A sum of squares for two coupled anharmonic coordinates

(a) A particle in two dimensions has H = −∇² + V with V = x⁴/4 + 4y⁴ + 2xy² (ħ²/2m = 1). E₀ is its lowest energy. Enclose E₀ between a sum of squares and a Gaussian.
(b) As in (a), with V = x⁴/2 + 4y⁴ + 2xy².
(c) As in (a), with V = x⁴ + 4y⁴ + 2xy².

Bounds are rounded outwards (lower ones down, upper ones up). Gaps and percentages come from the rounded numbers as printed.

(a) For any real vector field W, H = ΣAᵢ†Aᵢ + U with Aᵢ = ∂ᵢ + Wᵢ and U = V + div W − |W|². So E₀ ≥ min U.

W = (x/2, y/2) has div W = 1 and |W|² = x²/4 + y²/4, so
  U = x⁴/4 + 4y⁴ + 2xy² − x²/4 − y²/4 + 1
    = (1/4)(x² − y² − 1)² + (15/4)(y² + 2x/15 − 1/6)² + (1/2)(xy + y)² + (11/60)(x + 5/11)² + 107/176
and E₀ ≥ 107/176 > 0.60.

W = (x/2, y) has div W = 3/2 and |W|² = x²/4 + y², so
  U = x⁴/4 + 4y⁴ + 2xy² − x²/4 − y² + 3/2
    = (1/4)(x² − 3/2)² + 4(y² + x/4 − 1/8)² + (1/4)(x + 1/2)² + 13/16
and E₀ ≥ 13/16 > 0.81.

W = (2x/3 + 1/3, 4y/3) has div W = 2 and |W|² = 4x²/9 + 16y²/9 + 4x/9 + 1/9, so
  U = x⁴/4 + 4y⁴ + 2xy² − 4x²/9 − 16y²/9 − 4x/9 + 17/9
    = (1/4)(x² − 25/18)² + 4(y² + x/4 − 2/9)² + 1567/1296
and E₀ ≥ 1567/1296 > 1.20.

W = (6y²/5 + 4x/5, 7y/5) has div W = 11/5 and |W|² = 36y⁴/25 + 48xy²/25 + 16x²/25 + 49y²/25, so
  U = x⁴/4 + 64y⁴/25 + 2xy²/25 − 16x²/25 − 49y²/25 + 11/5
    = (1/4)(x² − 13/10)² + (64/25)(y² + x/64 − 49/128)² + (3/320)(x + 49/30)² + 1033/750
and E₀ ≥ 1033/750 > 1.37.

Upper bound. Let ψ² be Gaussian with variances (α, β) and mean (x₀, 0), so that its kinetic energy is 1/(4α) + 1/(4β). Here ⟨V⟩ = x₀⁴/4 + 3x₀²α/2 + 3α²/4 + 12β² + 2x₀β. With α = 1/2, β = 1/4 and x₀ = −1/4, E₀ ≤ (1/2 + 1) + (241/1024 + 3/4 − 1/8) = 2417/1024 < 2.37.

So 1.37 ≤ E₀ ≤ 2.37, a gap of 43% of the zero-point energy (2.32). Numerically (uncertified) E₀ ≈ 2.262. On the same scale the lower bounds 0.60, 0.81, 1.20 and 1.37 miss it by 72%, 63%, 46% and 38%, and the upper by 4.7%.

(b) W = (2x/3, 2y/3) has div W = 4/3 and |W|² = 4x²/9 + 4y²/9, so
  U = x⁴/2 + 4y⁴ + 2xy² − 4x²/9 − 4y²/9 + 4/3
    = (1/2)(x² − 17/18)² + 4(y² + x/4 − 1/18)² + (1/4)(x + 2/9)² + 559/648
and E₀ ≥ 559/648 > 0.86.

W = (x/2, y) has div W = 3/2 and |W|² = x²/4 + y², so
  U = x⁴/2 + 4y⁴ + 2xy² − x²/4 − y² + 3/2
    = (1/2)(x² − 3/4)² + 4(y² + x/4 − 1/8)² + (1/4)(x + 1/2)² + 35/32
and E₀ ≥ 35/32 > 1.09.

W = (2x/3 + 1/3, 4y/3) has div W = 2 and |W|² = 4x²/9 + 16y²/9 + 4x/9 + 1/9, so
  U = x⁴/2 + 4y⁴ + 2xy² − 4x²/9 − 16y²/9 − 4x/9 + 17/9
    = (1/2)(x² − 25/36)² + 4(y² + x/4 − 2/9)² + 1253/864
and E₀ ≥ 1253/864 > 1.45.

W = (y² + x, 3y/2) has div W = 5/2 and |W|² = y⁴ + 2xy² + x² + 9y²/4, so
  U = x⁴/2 + 3y⁴ − x² − 9y²/4 + 5/2
    = (1/2)(x² − 1)² + 3(y² − 3/8)² + 101/64
and E₀ ≥ 101/64 > 1.57.

Upper bound. Here ⟨V⟩ = x₀⁴/2 + 3x₀²α + 3α²/2 + 12β² + 2x₀β. With α = 1/2, β = 1/4 and x₀ = −1/8, E₀ ≤ (1/2 + 1) + (3265/8192 + 3/4 − 1/16) = 21185/8192 < 2.59.

So 1.57 ≤ E₀ ≤ 2.59, a gap of 41% of the zero-point energy (2.50). Numerically (uncertified) E₀ ≈ 2.467. On the same scale the lower bounds 0.86, 1.09, 1.45 and 1.57 miss it by 64%, 55%, 41% and 36%, and the upper by 4.9%.

(c) W = (x, y) has div W = 2 and |W|² = x² + y², so
  U = x⁴ + 4y⁴ + 2xy² − x² − y² + 2
    = (x² − 3/4)² + 4(y² + x/4 − 1/8)² + (1/4)(x + 1/2)² + 21/16
and E₀ ≥ 21/16 > 1.31.

W = (x + 1/4, 3y/2) has div W = 5/2 and |W|² = x² + 9y²/4 + x/2 + 1/16, so
  U = x⁴ + 4y⁴ + 2xy² − x² − 9y²/4 − x/2 + 39/16
    = (x² − 2/3)² + 4(y² + x/4 − 9/32)² + (1/12)(x + 3/8)² + 959/576
and E₀ ≥ 959/576 > 1.66.

W = (y² + x, 3y/2) has div W = 5/2 and |W|² = y⁴ + 2xy² + x² + 9y²/4, so
  U = x⁴ + 3y⁴ − x² − 9y²/4 + 5/2
    = (x² − 1/2)² + 3(y² − 3/8)² + 117/64
and E₀ ≥ 117/64 > 1.82.

Upper bound. Here ⟨V⟩ = x₀⁴ + 6x₀²α + 3α² + 12β² + 2x₀β. With α = 2/5, β = 1/5 and x₀ = −1/10, E₀ ≤ (5/8 + 5/4) + (5041/10000 + 12/25 − 1/25) = 28191/10000 < 2.82.

So 1.82 ≤ E₀ ≤ 2.82, a gap of 37% of the zero-point energy (2.72). Numerically (uncertified) E₀ ≈ 2.706. On the same scale the lower bounds 1.31, 1.66 and 1.82 miss it by 51%, 38% and 33%, and the upper by 4.2%.